Moment hierarchy for the mixed-spin (5/2, 1) Heisenberg model on a bond-depleted triangular lattice, J = (1, 0.8)

Spins 5/2 (A sites) and 1 (B sites) sit on an infinite triangular lattice with 1/4 of its bonds removed. Its 2D cell has four sites (A1 to A3, B), and A2(1,0) is A2 shifted by (1,0) cells. Each cell's nine bonds form two symmetry classes:
class 1, J₁ = 1: A1–A2, A1–A2(1,0), A1–A3, A1–A3(0,1), A2–A3, A2–A3(−1,1) (making a connected net)
class 2, J₂ = 0.8: A1–B(0,1), A2–B, A3–B(1,0) (making three-arm stars)
H = Σ J Sᵢ·Sⱼ counts each bond once, with ħ = 1. Bound the ground-state energy per site, e.

Bounds and proved ranges are rounded outwards (lower ends down, upper ends up). Gaps and percentages come from the printed numbers.

Let c₁, c₂ be the means of ⟨S·S⟩ over each class. Then e = 1.5 c₁ + 0.6 c₂. Adding angular momenta shows 3c₂ ≥ −17/2 on a three-arm star (B, A2, A1(0,−1), A3(−1,0)) and 3c₁ ≥ −51/4 on a triangle (A1, A2, A3). Multiplying by 0.2 and 0.5 and summing gives e ≥ −8.0750.

Any state bounds e from above. These repeat a unit along the given cell vectors, perhaps with commuting or disjoint gates on top, so that interval arithmetic can evaluate them on the infinite lattice.
optimized unit | repeated by | e ≤
twelve unentangled spins | (1,1) (1,−2) | −6.1875 + 10⁻⁶
twelve spins with 27 commuting gates exp(−iθSᶻSᶻ), one a bond, in local axes | (1,1) (1,−2) | −6.7125
two 6-site clusters | (1,1) (1,−2) | −6.4968
two 6-site clusters joined by five 2-site gates | (1,1) (1,−2) | −6.6420

The matrix ⟨P†Q⟩ over any list of operators is positive semidefinite in every state. A ground state averaged over symmetries keeps its energy, so entries can be equated under translations and 6 point operations, and many vanish or coincide by spin symmetries and time reversal. Optimizing over the remaining entries, or moments, is a semidefinite program, whose dual certificate is verified in interval arithmetic. Lists are centred on A1 and B, with 1 included, and reach is the sum of an operator's sites' distances from the centre, in bonds. For example, with A1, A2, B(0,1) as sites 0 to 2, the matrix's real part, summed over components, includes
P \ Q | S₀ | S₁ | S₂ | iS₀×S₁ | iS₀×S₂
S₀ | 35/4 | c₁ | c₂ | −c₁ | −c₂
S₁ | c₁ | 35/4 | ⟨S₁·S₂⟩ | c₁ | 0
S₂ | c₂ | ⟨S₁·S₂⟩ | 2 | 0 | c₂
iS₀×S₁ | −c₁ | c₁ | 0 | 1225/16 − c₁ − ⟨(S₀·S₁)²⟩ | (35/4)⟨S₁·S₂⟩ − Re⟨(S₀·S₁)(S₀·S₂)⟩
iS₀×S₂ | −c₂ | 0 | c₂ | (35/4)⟨S₁·S₂⟩ − Re⟨(S₀·S₁)(S₀·S₂)⟩ | 35/2 − c₂ − ⟨(S₀·S₂)²⟩

rung | operators added (how many at each centre) | moments | e ≥ | relative gap to −6.7125 | uncertified c₁, c₂ | seconds
1 | Sᵢ to reach 1 (6+4) | 7 | −9.0725 | 35% | −4.38, −4.18 | <0.1
2 | Sᵢ to reach 3 (35+31) | 49 | −9.0725 | 35% | −4.38, −4.18 | <0.1
3 | Sᵢ·Sⱼ on bonds to reach 5 (50+42) | 188 | −9.0725 | 35% | −4.38, −4.18 | 0.1
4 | Sᵢ×Sⱼ on bonds to reach 5 (50+42) | 447 | −7.2742 | 8.4% | −3.78, −2.68 | 0.5
5 | rank-2 SᵢSⱼ on bonds to reach 5 (50+42) | 447 | −7.2741 | 8.4% | −3.78, −2.68 | 0.7
6 | products of spins two steps apart to reach 2 (57+36) | 1173 | −7.2070 | 7.4% | −3.76, −2.62 | 2
7 | three-spin products to reach 2 (40+12) | 1391 | −7.1126 | 6.0% | −3.67, −2.67 | 3
8 | Sᵢ·Sⱼ on bonds to reach 6 (64+54); Sᵢ×Sⱼ on bonds to reach 6 (64+54); rank-2 SᵢSⱼ on bonds to reach 6 (64+54); products of spins two steps apart to reach 3 (99+54); three-spin products to reach 4 (156+72) | 4266 | −7.0698 | 5.3% | −3.65, −2.67 | 33
Rank 2 is the symmetric traceless part of the tensor product, and pairs two steps apart get all three products. Three-spin products live on connected triples, as Sᵢ(Sⱼ·Sₖ) and Sᵢ·(Sⱼ×Sₖ). The levels of a bond require c₂ ≥ −3.5, but rungs 1, 2 and 3 have −4.18, −4.18 and −4.18. Rung 4 has −2.68.

Starting from rung 7's −7.1126, each group of operators is either dropped or extended by one shell, and the extensions' gains were used to choose rung 8:
operators | e ≥ if dropped | next reach (how many) | moments | e ≥ if extended
Sᵢ | −7.2330 | 4 (59+55) | 1778 | −7.1104
Sᵢ·Sⱼ on bonds | −7.1601 | 6 (64+54) | 1485 | −7.1119
Sᵢ×Sⱼ on bonds | −7.2639 | 6 (64+54) | 1579 | −7.1104
rank-2 SᵢSⱼ on bonds | −7.1126 | 6 (64+54) | 1673 | −7.1126
products of spins two steps apart | −7.1514 | 3 (99+54) | 1775 | −7.1061
three-spin products | −7.2070 | 3 (96+60) | 2119 | −7.0861
Dropping Sᵢ×Sⱼ on bonds costs most, 0.1513 or 38% of that rung's gap. Of the extensions that were run, that of three-spin products gains most, 0.0265 or 6.6% of that rung's gap.

Rung 8 raises the −8.0750 worked out above to −7.0698, with a separate certificate that isn't printed. So −7.0698 ≤ e ≤ −6.7125, which is 0.5250 to 0.8823 below the unentangled state's −6.1875. Minimizing and maximizing a mean under rung 7 and e ≤ −6.7125 bounds it too.
symmetry-averaged mean | rung 8, uncertified | best trial state | proved range
c₁ | −3.647 | −3.411 | −3.754 to −3.342
c₂ | −2.666 | −2.660 | −2.832 to −1.804 (valid, but the solve stopped short)
S·S on A1–B(1,0) (2 steps) | 1.274 | not run | −0.462 to 2.309
S·S on A1–B (2 steps) | 1.064 | not run | −0.623 to 2.227 (valid, but the solve stopped short)
S·S on A1–A1(1,−1) (3 steps) | −2.729 | not run | −6.964 to 2.457
S·S on A1–A2(0,−1) (3 steps) | −2.402 | not run | −3.744 to 5.238
S·S on A1–B(2,−1) (4 steps) | 0.907 | not run | not run

At other values of J₂, rung 7 and a state with commuting gates, its repeating unit and angles chosen afresh for each row, give these bounds, beside the rung's uncertified means:
J₂ | e ≥ | e ≤ | relative gap | c₁ | c₂ | S·S on A1–B(1,0)
0.2 | −5.9479 | −5.5397 | 7.4% | −3.72 | −2.41 | 1.23
0.4 | −6.3234 | −5.9235 | 6.8% | −3.70 | −2.57 | 1.28
0.6 | −6.7145 | −6.3154 | 6.3% | −3.69 | −2.64 | 1.29
1 | −7.5155 | −7.1130 | 5.7% | −3.66 | −2.70 | 1.28
1.2 | −7.9214 | −7.5161 | 5.4% | −3.65 | −2.71 | 1.28
1.6 | −8.7395 | −8.3278 | 4.9% | −3.64 | −2.74 | 1.27